Completing the square for H₈⁷⁺ as a centred heptagon

Nucleus 1 (charge 1) is at (0,0,0); nuclei 2–8 (charge 1) are at height z = 0, 1.5 from the z axis, at azimuths 0°, 360/7°, …, 2160/7°. They are held fixed. An electron in ℝ³, at distances r₁, …, r₈ from them, has H = −½Δ − 1/r₁ − … − 1/r₈ in atomic units. We bound its ground energy E from below by an inequality that holds point by point.

Bounds are rounded outwards (lower ones down, upper ones up). Gaps, and the percentages of them closed, come from the printed numbers.

For any real vector field F, ‖∇ψ + Fψ‖² ≥ 0 shows that E is at least the infimum of W = V + ½div F − ½|F|², V being H's potential. With unit vectors uᵢ pointing away from the nuclei, div uᵢ = 2/rᵢ. So F = u₁ + u₂ + u₃ + u₄ + u₅ + u₆ + u₇ + u₈ cancels V exactly, but reaches |F| = 8 far away and proves only E ≥ −32.

The point group D₇h makes the sites within {2–8} equivalent. The distances are
site | to 1 | to 2 | to 3 | to 4 | to 5 | to 6 | to 7 | to 8
1 | 0 | 1.5 | 1.5 | 1.5 | 1.5 | 1.5 | 1.5 | 1.5
2 | 1.5 | 0 | 1.30 | 2.35 | 2.92 | 2.92 | 2.35 | 1.30

Keep those cusps but let F = Σ fᵢuᵢ weaken with tᵢ = rᵢ/(rᵢ + 1.5). Then V + ½div F = Σ [(fᵢ − Zᵢ)/rᵢ + ½uᵢ·∇fᵢ], Zᵢ being the charges. Tuning the coefficients, and then searching among round ones nearby, gives
f₁ = 1 − 0.6t₁ + 1.4t₁² + 2.1t₁(t₂+t₃+t₄+t₅+t₆+t₇+t₈),
f₂ = 1 − 2.6t₂ − 4.3t₂² + 1.6t₂t₁ + 0.6t₂(t₃+t₈) + 1.4t₂(t₄+t₇) − 0.8t₂(t₅+t₆),
and the others by symmetry. Far away every t is 1, so Σ fᵢ = 16.5 + 7×(−1.9) = 3.2 and W = −5.12. At some nearer points, in floating point, with W from the two rounded columns before it:
point | all tᵢ | all fᵢ | V + ½div F | ½F² | W
midway 2–3 | 0.47 0.30 0.30 0.54 0.63 0.66 0.63 0.54 | 4.62 0.39 0.39 −0.75 −1.02 −0.88 −1.02 −0.75 | −4.362 | 0.572 | −4.934
midway 1–2 | 0.33 0.33 0.44 0.55 0.59 0.59 0.55 0.44 | 3.41 0.20 −0.28 −0.81 −0.89 −0.89 −0.81 −0.28 | −4.853 | 0.203 | −5.056
midway 2–4 | 0.38 0.44 0.27 0.44 0.56 0.61 0.61 0.56 | 3.80 −0.25 0.44 −0.25 −0.88 −0.89 −0.89 −0.88 | −4.864 | 0.121 | −4.985
midway 2–5 | 0.18 0.49 0.45 0.45 0.49 0.54 0.55 0.54 | 2.28 −0.61 −0.38 −0.38 −0.61 −0.80 −0.85 −0.80 | −4.648 | 0.395 | −5.043
1.5 beyond 2, seen from the centroid | 0.67 0.50 0.61 0.71 0.75 0.75 0.71 0.61 | 7.71 −0.08 −0.66 −1.18 −1.17 −1.17 −1.18 −0.66 | −2.129 | 2.031 | −4.160
At a nucleus W stays finite, but can depend on the direction of approach: −4.90 at 1 and −4.60 ± 0.33 at 2. The lowest value that a search finds is −5.236, at the distances 0.79, 1.6, 1.2, 1.2, 1.6, 2.0, 2.1, 2.0 from the nuclei. Points prove nothing between them, so interval arithmetic covers space, up to symmetry, with about 200000 boxes, and proves W ≥ −5.24 in all of them and beyond. Hence E ≥ −5.24.

W is concave in the coefficients, so tuning them is a convex problem. The proved floors below come from unrounded coefficients, tuned with a penalty on their size and a margin far away to spare boxes; the last column is the optimum without those, on sample points and uncertified. If ten million boxes give no proof, the penalty is raised, and the table counts only the last try. Gaps are measured from the top of −5.0726 ≤ E ≤ −5.0714, which 20 Sturmian shells give in 1.4 s.
terms in fᵢ | coefficients | E ≥ | gap/(−E) | boxes | time | optimum
tᵢ | 2 | −6.58 | 30% | 1000 | 0.5 s | −6.54
up to tᵢ² | 4 | −6.16 | 21% | 5000 | 0.3 s | −6.13
up to tᵢ⁴ | 8 | −5.44 | 7.3% | 400000 | 1.0 s | −5.36
up to tᵢ², tᵢtⱼ | 9 | −5.14 | 1.4% | 9000000 | 61 s | −5.133
up to tᵢ³, tᵢtⱼ | 11 | −5.103 | 0.62% | 6000000 | 39 s | −5.088
up to tᵢ⁴, tᵢtⱼ, tᵢ²tⱼ, tᵢtⱼ² | 23 | −5.086 | 0.29% | 9000000 | 64 s | −5.076

From the optimum −6.13, two more powers of tᵢ close 73% of the gap, and the products tᵢtⱼ instead close 94%. In the second row, 58% of the optimum's Lagrange multipliers sit within 0.075 of {2–8}, where W swings over −4.87 ± 1.26 with the direction. With the products that swing is ± 0.41. Leaving out one product and its symmetric partners lowers the optimum −5.133 to −5.242 for t₁t₂ (1.5 apart), but widens the fourth row's optimal gap by under a fifth for t₂t₃ (1.30 apart), t₂t₄ (2.35 apart) or t₂t₅ (2.92 apart).